Critical couplings of the well (3 − r)²e^(−r), from Birman–Schwinger traces

In the continuum in three dimensions, H = −∇² − g v(r) (ħ = 1, mass ½), with v(r) = (3 − r)²e^(−r). Bound states with ℓ = 0 appear at couplings g₁ < g₂ < …. Bound the first two from the sums Tₙ = Σⱼ gⱼ⁻ⁿ, then repeat for v multiplied by e^(−r) and for v multiplied by r.

Bounds are rounded outwards (lower ones down, upper ones up). Percentages come from the printed numbers.

At zero energy the reduced radial function obeys f″ = −g v f. Starting from f(∞) = 1, it is regular when the Jost function D(g) = f(0) vanishes. In f = Σ(−g)ⁿfₙ, with f₀ = 1, each fₙ₊₁ is v fₙ integrated twice from infinity. With D = Σ(−g)ⁿdₙ:

v f₀ = (9 − 6r + r²)e^(−r)
f₁ = (3 − 2r + r²)e^(−r)
d₁ = 3
v f₁ = (27 − 36r + 24r² − 8r³ + r⁴)e^(−2r)
f₂ = (21/8 − 3r + 9r²/4 − r³ + r⁴/4)e^(−2r)
d₂ = 21/8 = 2.625
v f₂ = (189/8 − 171r/4 + 327r²/8 − 51r³/2 + 21r⁴/2 − 5r⁵/2 + r⁶/4)e^(−3r)
f₃ = (6211/5832 − 1727r/972 + 365r²/216 − 175r³/162 + 14r⁴/27 − r⁵/6 + r⁶/36)e^(−3r)
d₃ = 6211/5832 ≈ 1.064986
v f₃ = (6211/648 − 10877r/486 + 78539r²/2916 − 5258r³/243 + 2773r⁴/216 − 461r⁵/81 + 191r⁶/108 − r⁷/3 + r⁸/36)e^(−4r)
f₄ = (1943971/7962624 − 1630141r/2985984 + 1957667r²/2985984 − 2045r³/3888 + 26407r⁴/82944 − 1573r⁵/10368 + 193r⁶/3456 − r⁷/72 + r⁸/576)e^(−4r)
d₄ = 1943971/7962624 ≈ 0.2441370
d₅ ≈ 0.03569348, d₆ ≈ 0.003609486

Decimals are shown rounded, and later steps use unrounded values. D is the determinant Π(1 − g/gⱼ) of a positive kernel, so T₁ = d₁, T₂ = d₁T₁ − 2d₂, and so on by Newton's identities:

T₂ = 9 − 21/4 = 15/4 = 3.75
T₃ = 45/4 − 63/8 + 6211/1944 = 3193/486 ≈ 6.569959
T₄ = 3193/162 − 315/32 + 6211/1944 − 1943971/1990656 = 8018719/663552 ≈ 12.08454
T₅ ≈ 22.44723, T₆ ≈ 41.78659

Positivity means Tₙ^(−1/n) < g₁ < Tₙ₋₁/Tₙ. By Bonferroni's inequalities, the first zero of D cut off at order n is a lower bound for odd n and an upper one for even n. A validated node count gives 0.53683628 < g₁ < 0.53683629, and brackets give each printed bound's relative error, from the middle of that interval.

n | Tₙ^(−1/n) | Tₙ₋₁/Tₙ | zero at order n
1 | 0.333 (38%) | none | 0.333 (38%)
2 | 0.516 (3.9%) | 0.800 (49%) | none
3 | 0.5339 (0.55%) | 0.571 (6.4%) | 0.520 (3.1%)
4 | 0.53634 (0.092%) | 0.5437 (1.3%) | 0.5385 (0.31%)
5 | 0.536744 (0.017%) | 0.5384 (0.29%) | 0.536750 (0.016%)
6 | 0.536818 (0.0034%) | 0.53719 (0.066%) | 0.5368398 (0.00065%)

Four traces also define a 2×2 Ritz problem, (T₁ − gT₂)(T₃ − gT₄) = (T₂ − gT₃)², or g² − 5.396248g + 2.623446 = 0. Its roots G₁ ≈ 0.54025 and G₂ ≈ 4.8560 give g₁ ≤ 0.5403, 2.0 times closer than T₃/T₄, and g₂ ≤ 4.86. Taking G₂⁻⁴ ≈ 0.00180 out of T₄ raises that trace's bound from 0.536342 to g₁ ≥ 0.536362, which removes 4.0% of its error. Taking G₁⁻² ≈ 3.4262 out of T₂ gives g₂ ≥ 1.75, which is 21% below the node count's g₂ ≈ 2.2228.

For v multiplied by e^(−r):
v f₀ = (9 − 6r + r²)e^(−2r)
f₁ = (9/8 − r + r²/4)e^(−2r)
d₁ = 9/8 = 1.125
v f₁ = (81/8 − 63r/4 + 75r²/8 − 5r³/2 + r⁴/4)e^(−4r)
f₂ = (633/2048 − 141r/256 + 99r²/256 − r³/8 + r⁴/64)e^(−4r)
d₂ = 633/2048 ≈ 0.3090820
v f₂ = (5697/2048 − 6975r/1024 + 14529r²/2048 − 1023r³/256 + 327r⁴/256 − 7r⁵/32 + r⁶/64)e^(−6r)
f₃ = (447665/11943936 − 49835r/497664 + 25523r²/221184 − 6043r³/82944 + 731r⁴/27648 − r⁵/192 + r⁶/2304)e^(−6r)
d₃ = 447665/11943936 ≈ 0.03748053
d₄ ≈ 0.002549984
T₂ = 81/64 − 633/1024 = 663/1024 ≈ 0.6474609
T₃ = 5967/8192 − 5697/16384 + 447665/3981312 = 245407/497664 ≈ 0.4931178
T₄ ≈ 0.55475758 − 0.20011854 + 0.04216559 − 0.01019993 ≈ 0.3866047
Then g² − 16.18417g + 18.96832 = 0, so 1.26820 ≤ g₁ ≤ 1.2721 and, from T₂, 5.83 ≤ g₂ ≤ 14.92.

For v multiplied by r:
v f₀ = (9r − 6r² + r³)e^(−r)
f₁ = (6 + 3r + r³)e^(−r)
d₁ = 6
v f₁ = (54r − 9r² − 12r³ + 12r⁴ − 6r⁵ + r⁶)e^(−2r)
f₂ = (153/16 + 9r − 9r²/8 + 3r³/2 + 9r⁴/8 + r⁶/4)e^(−2r)
d₂ = 153/16 = 9.5625
v f₂ = (1377r/16 + 189r²/8 − 873r³/16 + 117r⁴/4 − 21r⁶/4 + 27r⁷/8 − 3r⁸/2 + r⁹/4)e^(−3r)
f₃ = (110831/17496 + 110999r/11664 + 7r²/162 + 605r³/3888 + 703r⁴/324 − 7r⁵/36 + 7r⁶/54 + 11r⁷/72 + r⁹/36)e^(−3r)
d₃ = 110831/17496 ≈ 6.334648
d₄ ≈ 2.289114
T₂ = 36 − 153/8 = 135/8 = 16.875
T₃ = 405/4 − 459/8 + 110831/5832 = 183355/2916 ≈ 62.87894
T₄ = 183355/486 − 20655/128 + 110831/2916 − 1749826061/191102976 ≈ 244.7579
Then g² − 2.308218g + 0.5240414 = 0, so 0.25283 ≤ g₁ ≤ 0.2553 and, from T₂, 0.809 ≤ g₂ ≤ 2.06.

In these two cases node counts give g₁ ≈ 1.26856 and 0.25316, and g₂ ≈ 6.9180 and 0.93647, so g₂/g₁ goes from 4.14 to 5.45 and 3.70. Bargmann's 1/T₁ now falls short of g₁ by 30% and 34%, and T₂^(−1/2) by 2.0% and 3.8%.